Barta's bound for the XXZ model on a 13-site fragment of the triangular lattice

For 13 spins 1/2, H = Σ (−SᵢˣSⱼˣ − SᵢʸSⱼʸ + SᵢᶻSⱼᶻ) over 20 bonds: the path 5–6–…–9, 1–2, 1–5, 2–5, 2–6, 3–4, 3–8, 3–9, 4–9, 5–10, 5–11, 6–11, 8–12, 9–12, 9–13, 10–11, 12–13. Bound the lowest energy E with total Sᶻ = 1/2, and the step from E to the lowest energy with Sᶻ = 3/2.

Bounds are rounded outwards (lower ones down, upper ones up) unless marked “about”. Errors and the step's range come from the printed bounds.

Every exchange element is −1/2, though the graph has odd loops, so E ≥ min Hψ/ψ for any ψ > 0 on the 1716 configurations with 6 spins down. If a counts antiparallel bonds, ψ = 1 has Hψ/ψ = 5 − a. As a is at most 16 and averages 20×2×6×7/(13×12) = 140/13, −11 ≤ E ≤ −5.769.

Take ψ = tᵃ with t = 1.29. Exchanging an antiparallel bond's spins adds −½t^(the change in a) to the diagonal energy. The worst configuration at each a:
a | configurations | down spins of the worst | Hψ/ψ
16 | 1 | {1,4,6,8,10,13} | −3 − ½(8t⁻¹ + 6t⁻³ + 2t⁻⁴) ≥ −7.860
15 | 16 | {1,4,6,8,10,12} | −2.5 − ½(t + 1 + 8t⁻¹ + t⁻² + 3t⁻³ + t⁻⁴) ≥ −7.926
14 | 85 | {2,4,6,8,10,12} | −2 − ½(2t + 2 + 8t⁻¹ + 2t⁻²) ≥ −7.992
13 | 220 | {2,3,5,8,11,12} | −1.5 − ½(t² + 3t + 2 + 7t⁻¹) ≥ −7.981
12 | 343 | {2,3,5,8,10,12} | −1 − ½(t² + 6t + 3 + 2t⁻¹) ≥ −7.978
11 | 356 | {1,4,7,8,10,12} | −0.5 − ½(t⁴ + 7t + 1 + 2t⁻¹) ≥ −7.675
10 | 287 | {1,3,5,7,8,10} | −½(2t³ + 2t² + 4t + 2) ≥ −7.391
9 | 212 | {1,3,4,7,8,10} | 0.5 − ½(t⁴ + t³ + t² + 6t) ≥ −6.661
8 | 94 | {2…6,11} | 1 − ½(t⁴ + 2t³ + t² + 4t) ≥ −5.944
7 | 44 | {1…5,10} | 1.5 − ½(4t³ + 2t² + t) ≥ −5.103
6 | 34 | {1,2,4,5,6,7} | 2 − ½(t⁴ + 3t³ + t² + t) ≥ −4.082
5 | 14 | {1,2,4,5,6,11} | 2.5 − ½(t⁴ + 2t³ + 2t) ≥ −2.322
4 | 4 | {1,2,5,6,7,10} | 3 − ½(t⁴ + t² + t + t⁻¹) ≥ −0.250
3 | 4 | {1,2,5,6,7,11} | 3.5 − ½(t⁴ + t³ + t) ≥ 0.397
1 | 2 | {1,2,5,6,10,11} | 4.5 − ½(t⁴) ≥ 3.115
So E ≥ −7.992. Raising t worsens the row a = 13, and lowering it a = 14. Numerically, those values of a hold 30% and 26% of the true state's weight.

For comparison, H is half the sum of the stars of 2, 3, 4 and 5 bonds around every site, with the minima −(2 + 2)/4, −(3 + 2)/4, −(4 + 2)/4 and −(5 + 2)/4, so E ≥ ½(−5×1 − 4×1.25 − 2×1.5 − 2×1.75) = −8.25.

The eigenvector certifies −7.30357 ≤ E ≤ −7.30356. Barta's and Rayleigh's bounds, each optimized, with parameters counted after symmetry and errors relative to that upper end:
  tᵃ (1 parameter): −7.987 (9.4%) and −7.027 (3.8%)
  a factor per bond and site (10 parameters): −7.584 (3.8%) and −7.104 (2.7%)
  + pairs at distance 2 (17 parameters, 0.1 s): −7.432 (1.8%) and −7.3002 (0.046%)
  + all pairs (22 parameters): −7.409 (1.4%) and −7.3004 (0.043%)
Rayleigh's best t is about 1.463, and at its unrounded value Barta's bound is about −9.2.

With 5 spins down, such functions give [−6.847, −6.6851]. So by them alone the step lies between −6.847 + 7.3004 = 0.4534 and −6.6851 + 7.409 = 0.7239. That sector's eigenvector certifies [−6.69109, −6.69108], and the two eigenvectors narrow the difference to [0.61247, 0.61249].